Moment hierarchy for the spin-1/2 Heisenberg model on a bond-depleted checkerboard lattice, J = (1, 1, −0.8)

Spins 1/2 sit on an infinite checkerboard lattice with 1/3 of its bonds removed. Its 2D cell has two sites (A, B), and B(0,1) is B shifted by (0,1) cells. Each cell's four bonds form three symmetry classes:
class 1, J₁ = 1: A–B, A–B(0,1) (making chains)
class 2, J₂ = 1: A–A(0,1) (making chains)
class 3, J₃ = −0.8: B–B(1,0) (making chains)
H = Σ J Sᵢ·Sⱼ counts each bond once, with ħ = 1. Bound the ground-state energy per site, e.

Bounds and proved ranges are rounded outwards (lower ends down, upper ends up), and a tiny safety margin can shift even round values. Gaps and percentages come from the printed numbers.

Let c₁, c₂, c₃ be the means of ⟨S·S⟩ over each class. Then e = c₁ + 0.5 c₂ − 0.4 c₃. Adding angular momenta shows −c₃ ≥ −1/4 on a bond and 2c₁ + c₂ ≥ −3/4 on a triangle (A, B, A(0,−1)). Multiplying by 0.4 and 0.5 and summing gives e ≥ −0.4750.

Any state bounds e from above. These repeat a unit along the given cell vectors, perhaps with commuting or disjoint gates on top, so that interval arithmetic can evaluate them on the infinite lattice.
optimized unit | repeated by | e ≤
four unentangled spins | (1,1) (1,−1) | −0.2875 + 10⁻⁶
four spins with 8 commuting gates exp(−iθSᶻSᶻ), one a bond, in local axes | (1,1) (1,−1) | −0.3803
one 16-site cluster | (2,−2) (1,3) | −0.3928
one 16-site cluster joined by one 4-site gate | (2,−2) (1,3) | −0.3965

The matrix ⟨P†Q⟩ over any list of operators is positive semidefinite in every state. A ground state averaged over symmetries keeps its energy, so entries can be equated under translations and 2 point operations, and many vanish or coincide by spin symmetries and time reversal. Optimizing over the remaining entries, or moments, is a semidefinite program, whose dual certificate is verified in interval arithmetic. Lists are centred on A and B, with 1 included, and reach is the sum of an operator's sites' distances from the centre, in bonds. For example, with A, B, A(0,1) as sites 0 to 2, the matrix's real part, summed over components, includes
P \ Q | S₀ | S₁ | S₂ | iS₀×S₁ | iS₀×S₂
S₀ | 3/4 | c₁ | c₂ | −c₁ | −c₂
S₁ | c₁ | 3/4 | ⟨S₁·S₂⟩ | c₁ | 0
S₂ | c₂ | ⟨S₁·S₂⟩ | 3/4 | 0 | c₂
iS₀×S₁ | −c₁ | c₁ | 0 | 3/8 − (1/2)c₁ | (1/2)⟨S₁·S₂⟩
iS₀×S₂ | −c₂ | 0 | c₂ | (1/2)⟨S₁·S₂⟩ | 3/8 − (1/2)c₂

rung | operators added (how many at each centre) | moments | e ≥ | relative gap to −0.3965 | uncertified c₁, c₂, c₃ | seconds
1 | Sᵢ to reach 1 (5+5) | 9 | −0.8626 | 118% | −0.37, −0.38, 0.75 | <0.1
2 | Sᵢ to reach 3 (31+33) | 77 | −0.8626 | 118% | −0.37, −0.38, 0.75 | <0.1
3 | Sᵢ·Sⱼ on bonds to reach 4 (16+19) | 143 | −0.4751 | 20% | −0.22, −0.31, 0.25 | <0.1
4 | Sᵢ×Sⱼ on bonds to reach 6 (46+49) | 529 | −0.4719 | 19% | −0.24, −0.27, 0.24 | 0.3
5 | rank-2 SᵢSⱼ on bonds to reach 4 (16+19) | 529 | −0.4719 | 19% | −0.24, −0.27, 0.24 | 0.4
6 | products of spins two steps apart to reach 2 (36+45) | 1231 | −0.4556 | 15% | −0.25, −0.23, 0.22 | 1
7 | three-spin products to reach 2 (24+24) | 1371 | −0.4418 | 11% | −0.26, −0.19, 0.21 | 2
8 | Sᵢ×Sⱼ on bonds to reach 7 (78+83); products of spins two steps apart to reach 3 (60+57); three-spin products to reach 5 (104+112) | 4487 | −0.4346 | 9.6% | −0.27, −0.16, 0.21 | 26
Rank 2 is the symmetric traceless part of the tensor product, and pairs two steps apart get all three products. Three-spin products live on connected triples, as Sᵢ(Sⱼ·Sₖ) and Sᵢ·(Sⱼ×Sₖ). The levels of a bond require −c₃ ≥ −0.25, but rungs 1 and 2 have −0.75 and −0.75. Rung 3 has −0.25.

Starting from rung 7's −0.4418, each group of operators is either dropped or extended by one shell, and the extensions' gains were used to choose rung 8:
operators | e ≥ if dropped | next reach (how many) | moments | e ≥ if extended
Sᵢ | −0.4473 | 4 (57+59) | 1831 | −0.4415
Sᵢ·Sⱼ on bonds | −0.4419 | 5 (36+41) | 1615 | −0.4417
Sᵢ×Sⱼ on bonds | −0.4485 | 7 (78+83) | 2069 | −0.4408
rank-2 SᵢSⱼ on bonds | −0.4418 | 5 (36+41) | 1615 | −0.4418
products of spins two steps apart | −0.4445 | 3 (60+57) | 1611 | −0.4403
three-spin products | −0.4556 | 3 (56+64) | 1591 | −0.4388
Dropping three-spin products costs most, 0.0138 or 30% of that rung's gap. Of the extensions that were run, that of three-spin products gains most, 0.003 or 6.6% of that rung's gap. Adding Sᵢ·Sⱼ on bonds gained 0.3875 at first, but only 0.0001 of that is lost by dropping them now.

Rung 8 raises the −0.4750 worked out above to −0.4346, with a separate certificate that isn't printed. So −0.4346 ≤ e ≤ −0.3965, which is 0.1090 to 0.1471 below the unentangled state's −0.2875. Diagonalizing 20 sites with periods (3,−1) (1,3) gives an uncertified −0.4071. Minimizing and maximizing a mean under rung 7 and e ≤ −0.3965 bounds it too.
symmetry-averaged mean | rung 8, uncertified | best trial state | proved range
c₁ | −0.271 | −0.215 | −0.449 to −0.080
c₂ | −0.161 | −0.216 | −0.434 to 0.214
c₃ | 0.206 | 0.184 | ≥ 0.053
S·S on A–B(−1,0) (2 steps) | −0.139 | not run | −0.305 to 0.073
S·S on A–B(1,0) (2 steps) | −0.139 | not run | −0.305 to 0.073
S·S on A–A(1,0) (3 steps) | 0.080 | not run | ≥ −0.371
S·S on A–A(1,1) (3 steps) | 0.036 | not run | not run
S·S on A–A(2,0) (4 steps) | 0.181 | not run | not run

At other values of J₃, rung 7 and a state with commuting gates, its repeating unit and angles chosen afresh for each row, give these bounds, beside the rung's uncertified means:
J₃ | e ≥ | e ≤ | relative gap | c₁ | c₂ | c₃ | S·S on A–B(−1,0)
−1.4 | −0.5092 | −0.4427 | 15% | −0.23 | −0.24 | 0.23 | −0.15
−1.2 | −0.4863 | −0.4211 | 15% | −0.23 | −0.23 | 0.23 | −0.15
−1 | −0.4637 | −0.4002 | 16% | −0.25 | −0.21 | 0.22 | −0.15
−0.6 | −0.4209 | −0.3620 | 16% | −0.28 | −0.16 | 0.20 | −0.14
−0.4 | −0.4018 | −0.3749 | 7.2% | −0.31 | −0.11 | 0.18 | −0.13
0 | −0.3751 | −0.3749 | 0.053% | −0.35 | −0.06 | −0.01 | −0.002